The best order of 6 unequal ions in a linear harmonic trap

6 classical particles move on the x axis: 4 of kind A (charge q = 2, trap energy 1.5x²), 1 of kind B (charge q = 3, trap energy x²) and 1 of kind C (charge q = 3, trap energy 2x²). A pair at distance r adds qq′/r. Find the order in the ground state, and enclose its energy E₀.

Bounds, including the cost of other orders, are rounded outwards (lower ones down, upper ones up), and the closest rival's energy down and its slack up. Percentages come from the printed bounds.

Clusters first. Write each trap energy as kx²/2. The k total 18, so Lagrange's identity bounds the trap energy below by Σ_pairs kk′r²/36, and each pair can be minimized alone.
pair | number | energy | best r | minimum
AA | 6 | (1/4)r² + 4/r | 2 | 3.0000
AB | 4 | (1/6)r² + 6/r | 2.621 | 3.4341
AC | 4 | (1/3)r² + 6/r | 2.08 | 4.3267
BC | 1 | (2/9)r² + 9/r | 2.726 | 4.9529
So E₀ ≥ 53.99. The sum of a triple's three such pair energies has the minimum (certified as below) AAA 10.041 (×4), AAB 10.631 (×6), AAC 12.950 (×6), BAC 13.630 (×4). Each pair lies in 4 triples, and dividing the total by 4 gives E₀ ≥ 59.04. The 15 clusters of 4, divided by 6, give 62.78. The 6 clusters of 5, divided by 4, give 65.76.

In a fixed order each pair energy is convex in x′ − x, so it lies above its tangent at trial positions, a constant force qq′/r². The particles then decouple. With G the net force on one from the others, minimizing kx²/2 − Gx gives E ≥ E_trial − Σ (kx − G)²/(2k) for that whole order. Take BAAAAC at −2.87, −1.5, −0.62, 0.2, 1.03, 2.11. For each later particle, a row gives the distance, the pair energy and the force on that particle.
B₁ | 1.37, 4.37956, 3.197 | 2.25, 2.66667, 1.185 | 3.07, 1.9544, 0.637 | 3.9, 1.53846, 0.394 | 4.98, 1.80723, 0.363
A₂ | 0.88, 4.54545, 5.165 | 1.7, 2.35294, 1.384 | 2.53, 1.58103, 0.625 | 3.61, 1.66205, 0.46
A₃ | 0.82, 4.87805, 5.949 | 1.65, 2.42424, 1.469 | 2.73, 2.1978, 0.805
A₄ | 0.83, 4.81928, 5.806 | 1.91, 3.14136, 1.645
A₅ | 1.08, 5.55556, 5.144
particle | G | kx | slack
B₁ | −5.776 | −5.74 | 0.00032
A₂ | −4.437 | −4.5 | 0.00066
A₃ | −1.873 | −1.86 | 2.8×10⁻⁵
A₄ | 0.519 | 0.6 | 0.0011
A₅ | 3.15 | 3.09 | 0.00060
C₆ | 8.417 | 8.44 | 6.6×10⁻⁵
The rows' pair energies sum to 12.34632 + 10.14147 + 9.50009 + 7.96064 + 5.55556, and the trap adds 22.74405. The minimum for BAAAAC is therefore in [68.2453, 68.2482].

trial for BAAAAC | lower | upper | gap/E₀
equal spacing 1 from −2.8, matched to the equilibrium | 58 | 70 | 18%
equilibrium rounded to 0.1 | 68.01 | 68.28 | 0.40%
equilibrium rounded to 0.01 | 68.2453 | 68.2482 | 0.0042%
equilibrium rounded to 0.001 | 68.247808 | 68.247874 | 9.7×10⁻⁵%
Measured from the final upper bound, the cluster bounds leave 21%, 13%, 8.0% and 3.6%.

The closest rival, ACAAAB, taken at −2.28, −1.17, −0.2, 0.62, 1.5, 2.88, has the unbalanced forces 0.065, −0.09, −0.064, 0.097, 0.02, −0.028, so it can't go below its energy less its slack, 68.504 − 0.005 = 68.499. Certifying all 15 orders (up to reflection) at their equilibria, in interval arithmetic, took 0.03 s.
rank | order | spacings | E, at least
1 | BAAAAC | 1.37, 0.88, 0.82, 0.83, 1.08 | 68.247869
2 | ACAAAB | 1.10, 0.97, 0.82, 0.88, 1.38 | 68.503
3 | AAAACB | 0.96, 0.84, 0.82, 1.00, 1.55 | 68.573
4 | AACAAB | 0.97, 0.98, 0.95, 0.88, 1.38 | 68.632
5 | AAACAB | 0.96, 0.85, 0.95, 1.02, 1.39 | 68.647
6 | ABAAAC | 1.02, 1.03, 0.81, 0.83, 1.07 | 72.79
7 | ABAACA | 1.02, 1.03, 0.82, 0.96, 1.10 | 73.06
8 | AACABA | 0.96, 0.97, 0.95, 1.03, 1.02 | 73.20
9 | AAACBA | 0.96, 0.84, 0.94, 1.17, 1.02 | 73.26
10 | AAAABC | 0.95, 0.83, 0.81, 0.99, 1.15 | 73.70
11 | AABAAC | 0.93, 0.92, 0.93, 0.82, 1.06 | 74.72
12 | AAABAC | 0.94, 0.83, 0.92, 0.92, 1.05 | 75.00
13 | AABACA | 0.94, 0.92, 0.94, 0.96, 1.09 | 75.00
14 | AABCAA | 0.94, 0.93, 1.07, 0.96, 0.95 | 75.19
15 | AAABCA | 0.94, 0.83, 0.92, 1.07, 1.08 | 75.31
The first equilibrium's energy is at most 68.247870. So 68.247869 ≤ E₀ ≤ 68.247870, and the ground state is BAAAAC. Any inequivalent order costs at least 0.25 more, about 0.37% of E₀.